A quantum Hall bilayer at total filling 2/3 of the n = 1 Landau level, with bare Coulomb repulsion

Spin-polarized electrons, half in each of two infinite planes, are confined to the n = 1 Landau level, at total filling ν = 2/3, with no tunnelling. Lengths are in magnetic lengths ℓ, and energies in e²/ℓ. The pair potential is v(r) = 1/r, with transform v̂(k) = 2π/k. The level's form factor is F = 1 − (1/2)x, with x = k². Between the layers it is v_o = v(√(r² + d²)), for separations d = 0.4, 1 and 4. We bound ε, the least interaction energy per particle less the uniform mean field, in this projected model.

Bounds are rounded outwards: lower ones and their terms down, and upper ones (the trial states' energies) up. Gaps and percentages come from the printed numbers.

A particle has on average aₘ ≥ 0 partners of relative angular momentum m in its own layer, and bₘ ≥ 0 in the other. The guiding centres Rⱼ have three nonnegative structure factors s = ⟨|Σⱼσⱼ exp(ik·Rⱼ)|²⟩/N, averaged over angles. In s₊, σ = 1 and the mean density's peak is removed; in s₋, σ = ±1 by layer; and in sₓ, σ flips the layer. With [f] = ∫s f exp(−x/2) dx, x = k² and Laguerre's Lₘ(x),

aₘ = 2/3 − 2(−1)ᵐ + ([Lₘ]₊ + [Lₘ]₋)/2, bₘ = 2/3 + ([Lₘ]₊ − [Lₘ]₋)/2, [Lₘ]ₓ = (−1)ᵐ(2 − bₘ).

The last relation holds because swapping a pair's labels is, by the statistics, swapping its positions. Likewise aₘ = 0 for even m. With U_± = F²(v̂ ± v̂_o)/(8π), ε = ε₀ + ([U₊]₊ + [U₋]₋)/2, where ε₀ = −½∫(U₊ + U₋) exp(−x/2) dx = −0.47000, rounded down. Since s ≥ 0, any W ≤ U has [W] ≤ [U], and any Y ≥ 0 has [Y] ≥ 0. A certificate is a W whose moment the constraints bound from below. Interval arithmetic proves each inequality for all x > 0.

d = 0.4.
W₊ = 0.0605L₀ + 0.0005L₁ + 0.0585L₂ + 0.0065L₃ = 0.126 − 0.137x + 0.078x²/2 − 0.0065x³/6 ≤ U₊
W₋ = 0.0315L₀ + 0.0005L₁ + 0.0315L₂ + 0.0025L₃ = 0.066 − 0.071x + 0.039x²/2 − 0.0025x³/6 ≤ U₋

x | 0.5 | 1 | 2.1 | 2.7 | 4 | 8.4 | 12.7
U₊ | 0.3488 | 0.1044 | 0.0007 | 0.0283 | 0.1812 | 1.160 | 2.491
W₊ | 0.0671 | 0.0269 | 0.0003 | 0.0191 | 0.1327 | 1.085 | 2.457
U₋ | 0.0490 | 0.0206 | 0.0002 | 0.0090 | 0.0688 | 0.6062 | 1.525
W₋ | 0.0353 | 0.0141 | −0.0010 | 0.0083 | 0.0673 | 0.5986 | 1.456

So [W₊]₊ + [W₋]₋ = 0.344 − 0.252ν + 0.029b₀ + 0.001a₁ + 0.027b₂ + 0.009a₃ + 0.004b₃, and ε ≥ −0.47000 + 0.08800 = −0.38200.

d = 1.
W₊ = 0.0495L₀ + 0.048L₂ + 0.0055L₃ = 0.103 − 0.1125x + 0.0645x²/2 − 0.0055x³/6 ≤ U₊
W₋ = 0.0455L₀ + 0.045L₂ + 0.0055L₃ = 0.096 − 0.1065x + 0.0615x²/2 − 0.0055x³/6 ≤ U₋

x | 0.5 | 1 | 2.1 | 2.5 | 4 | 8.3 | 11.3 | 15
U₊ | 0.2969 | 0.0855 | 0.0005 | 0.0119 | 0.1419 | 0.9093 | 1.664 | 2.784
W₊ | 0.0547 | 0.0218 | 0.0005 | 0.0090 | 0.1103 | 0.8668 | 1.627 | 2.578
U₋ | 0.1008 | 0.0395 | 0.0003 | 0.0078 | 0.1081 | 0.8128 | 1.552 | 2.671
W₋ | 0.0503 | 0.0193 | −0.0005 | 0.0076 | 0.1033 | 0.8063 | 1.496 | 2.324

So [W₊]₊ + [W₋]₋ = 0.354 − 0.206ν + 0.004b₀ + 0.003b₂ + 0.011a₃, and ε ≥ −0.4700 + 0.1083 = −0.3617.

d = 4.
W₊ = 0.0495L₀ + 0.0485L₂ + 0.0065L₃ = 0.1045 − 0.1165x + 0.068x²/2 − 0.0065x³/6 ≤ U₊
W₋ = W₊ ≤ U₋

x | 0.5 | 1 | 2.2 | 3.7 | 8.8 | 15
U₊ | 0.2106 | 0.0636 | 0.0017 | 0.0939 | 0.9742 | 2.727
W₊ | 0.0546 | 0.0209 | 0.0012 | 0.0840 | 0.9740 | 2.351
U₋ | 0.1871 | 0.0614 | 0.0017 | 0.0939 | 0.9742 | 2.727

So [W₊]₊ + [W₋]₋ = 0.366 − 0.209ν + 0.013a₃, and ε ≥ −0.47000 + 0.11333 = −0.35667.

Upper bounds come from Hartree–Fock states. In a coherent one every electron is in the layers' even superposition, and in a staggered one each layer has its own shifted copy of the pattern.

State | d = 0.4 | d = 1 | d = 4
coherent uniform occupation | −0.2677 | −0.237 | −0.1927
coherent stripes | −0.3396 (period 5.1) | −0.304 (period 5.1) | −0.2455 (period 5.1)
coherent triangular Wigner crystal | −0.3459 (of holes) | −0.310 (of holes) | −0.2498 (of holes)
coherent triangular crystal of 2-particle bubbles | −0.3440 (of holes) | −0.308 (of holes) | −0.2489 (of holes)
coherent triangular crystal of 3-particle bubbles | −0.3291 (of holes) | −0.296 (of holes) | −0.2406 (of holes)
staggered stripes | −0.3289 (period 9.9) | −0.305 (period 5.6) | −0.3038 (period 5.1)
staggered triangular Wigner crystal | −0.3165 | −0.316 | −0.3164
staggered square Wigner crystal | −0.3142 | −0.315 | −0.3165
staggered square crystal of 2-particle bubbles | −0.3259 | −0.317 | −0.3076

Optimized lower bounds follow, first from the pair constraints up to a given m, and last with one group of them left out.

Constraints | d = 0.4 | d = 1 | d = 4 | Time
s ≥ 0 alone | −0.4700 | −0.470 | −0.4700 | –
m ≤ 1 | −0.4700 | −0.470 | −0.4700 | 0.07 s
m ≤ 3 | −0.3802 | −0.361 | −0.3562 | 0.1 s
m ≤ 5 | −0.3800 | −0.361 | −0.3555 | 0.1 s
m ≤ 7 | −0.3791 | −0.360 | −0.3550 | 0.2 s
m ≤ 11 | −0.3784 | −0.360 | −0.3547 | 0.3 s
m ≤ 15 | −0.3781 | −0.360 | −0.3545 | 0.4 s
m ≤ 19 | −0.3781 | −0.360 | −0.3545 | 0.5 s
m ≤ 19 without the statistics' zeros | −0.3796 | −0.360 | −0.3549 | –
m ≤ 18 without aₘ ≥ 0 | −0.3800 | −0.366 | −0.3638 | –
m ≤ 19 without bₘ ≥ 0 | −0.3912 | −0.362 | −0.3545 | –
m ≤ 19 without sₓ ≥ 0 | −0.3783 | −0.360 | −0.3545 | –

With gaps relative to the best trial energy:
At d = 0.4, −0.3781 ≤ ε ≤ −0.3459 (9.3%).
At d = 1, −0.360 ≤ ε ≤ −0.317 (14%).
At d = 4, −0.3545 ≤ ε ≤ −0.3165 (12%).

The first amplitudes at the relaxations' optima are uncertified, and 0 means under 0.0005.

m | 0 | 1 | 2 | 3 | 4 | 5 | 6 | 7
pseudopotential Vₘ in a layer | 0.609 | 0.415 | 0.450 | 0.315 | 0.264 | 0.232 | 0.210 | 0.194
d = 0.4, Vₘ across | 0.523 | 0.401 | 0.378 | 0.305 | 0.260 | 0.230 | 0.209 | 0.193
d = 0.4, aₘ | 0 | 0.44 | 0 | 0 | 0 | 3.02 | 0 | 1.81
d = 0.4, bₘ | 0 | 1.95 | 0 | 0.31 | 2.43 | 0 | 0 | 0
d = 1, Vₘ across | 0.428 | 0.357 | 0.319 | 0.278 | 0.246 | 0.222 | 0.203 | 0.188
d = 1, aₘ | 0 | 0.13 | 0 | 0 | 0 | 5.03 | 0 | 1.26
d = 1, bₘ | 0 | 2.16 | 0 | 1.16 | 0.34 | 0 | 0 | 0
d = 4, Vₘ across | 0.210 | 0.197 | 0.186 | 0.176 | 0.167 | 0.160 | 0.153 | 0.147
d = 4, aₘ | 0 | 0.13 | 0 | 0 | 0 | 5.04 | 0 | 1.30
d = 4, bₘ | 0 | 1.53 | 1.63 | 0 | 0 | 0.69 | 0.65 | 0.19